Particular solutions in a notched heptagon

The vertices are A(0, 0), B(3, 0), C(9, 1), D(10, 2), E(7, 2), F(6, 4) and G(2, 4), anticlockwise. Enclose the lowest eigenvalues of the continuum −∇² with hard walls.

Bounds are rounded outwards (lower ones down, upper ones up), and the relative error ε is rounded up.

In polar coordinates about a corner, with θ = 0 on the next side and continuous across the polygon, write [ν] = J_ν(0.993r) sin νθ. If ν is a multiple of 180°/angle, this vanishes on both adjacent sides. The sum u of the terms below solves −∇²u = 0.993²u exactly, and is fitted to be small on the walls. Every fit starts from an accurate finite-element estimate of the level.

corner | angle | terms | r, θ at (4, 2) | value there
A | 63.43° | −1.91[2.838] | 4.472, 26.6° | −0.7782
B | 170.54° | −1.16[1.055] − 2.68[2.111] + 1.67[3.166] | 2.236, 54.0° | −1.4095
C | 144.46° | 0.82[1.246] − 0.13[2.492] + 2.86[3.738] | 5.099, 123.7° | 1.0622
D | 45° | 1.57[4] | 6.000, 0.0° | 0
E | 243.43° | 0.5[0.739] + 0.37[1.479] + 1.62[2.218] + 2.22[2.958] − 1.08[3.697] | 3.000, 63.4° | 0.7877
F | 116.57° | 1.62[1.544] − 1.21[3.088] | 2.828, 45.0° | 0.5664
G | 116.57° | 2.49[1.544] + 2.5[3.088] | 2.828, 71.6° | 0.7632

side | u at its midpoint, corner by corner | proved bound on its size along the side
AB | −0.024 − 0.292 − 0.217 − 0.617 + 1.168 = 0.018 | 0.043
BC | −0.028 + 0.491 − 0.147 + 0.842 − 1.162 = −0.004 | 0.036
CD | −0.001 + 0.112 − 0.112 − 0.635 + 0.608 = −0.028 | 0.031
DE | 0.240 + 0.441 + 0.284 − 0.830 − 0.141 = −0.006 | 0.025
EF | 0.419 + 0.273 + 0.314 − 0.313 − 0.669 = 0.024 | 0.033
FG | −0.261 − 0.907 + 0.274 − 0.477 + 1.381 = 0.010 | 0.040
GA | 1.111 − 0.425 − 0.118 − 0.570 = −0.002 | 0.025

On the disc of radius 1.8 about (4, 2), the angular mean of u is 0.992 J₀(0.993r), whose square integrates to 0.992²π×1.8²(J₀² + J₁²), with J₀ = 0.347 and J₁ = 0.581 at the rim. So ‖u‖ ≥ 2.14. Then ε = (wall maximum)√area/‖u‖ ≤ 0.043√24.5/2.14 ≤ 0.10, and Moler–Payne puts a level between 0.993²/(1 ± ε), in [0.89, 1.10]. It is λ₁, since finite elements prove λ₂ ≥ 1.88. Longer sums, with the wavenumber refitted, give:

terms | relative error ε | lower | upper | time
24 | 0.011 | 0.983 | 1.005 | 0.4 s
32 | 0.0016 | 0.9922 | 0.9955 | 0.5 s
40 | 0.00090 | 0.9929 | 0.9948 | 0.7 s
48 | 0.00022 | 0.99364 | 0.99409 | 0.5 s

With one corner left out and all 40 terms placed at the others, ε is 0.12 without E (ν = 0.739), 0.018 without B (ν = 1.055), 0.015 without G (ν = 1.544), 0.012 without F (ν = 1.544), 0.00090 without C (ν = 1.246), 0.00051 without D (ν = 4) and 0.00037 without A (ν = 2.838).

Higher levels are enclosed in the same way, and numbered by finite-element bounds on their neighbours.

level | the one before ≤ | the next ≥ | ε, 48 terms | enclosure
2 | 0.994 | 2.90 | 0.0011 | 1.9033 to 1.9076
3 | 1.91 | 3.33 | 0.0012 | 2.9435 to 2.9506
4 | 2.95 | 3.93 | 0.0013 | 3.3763 to 3.3852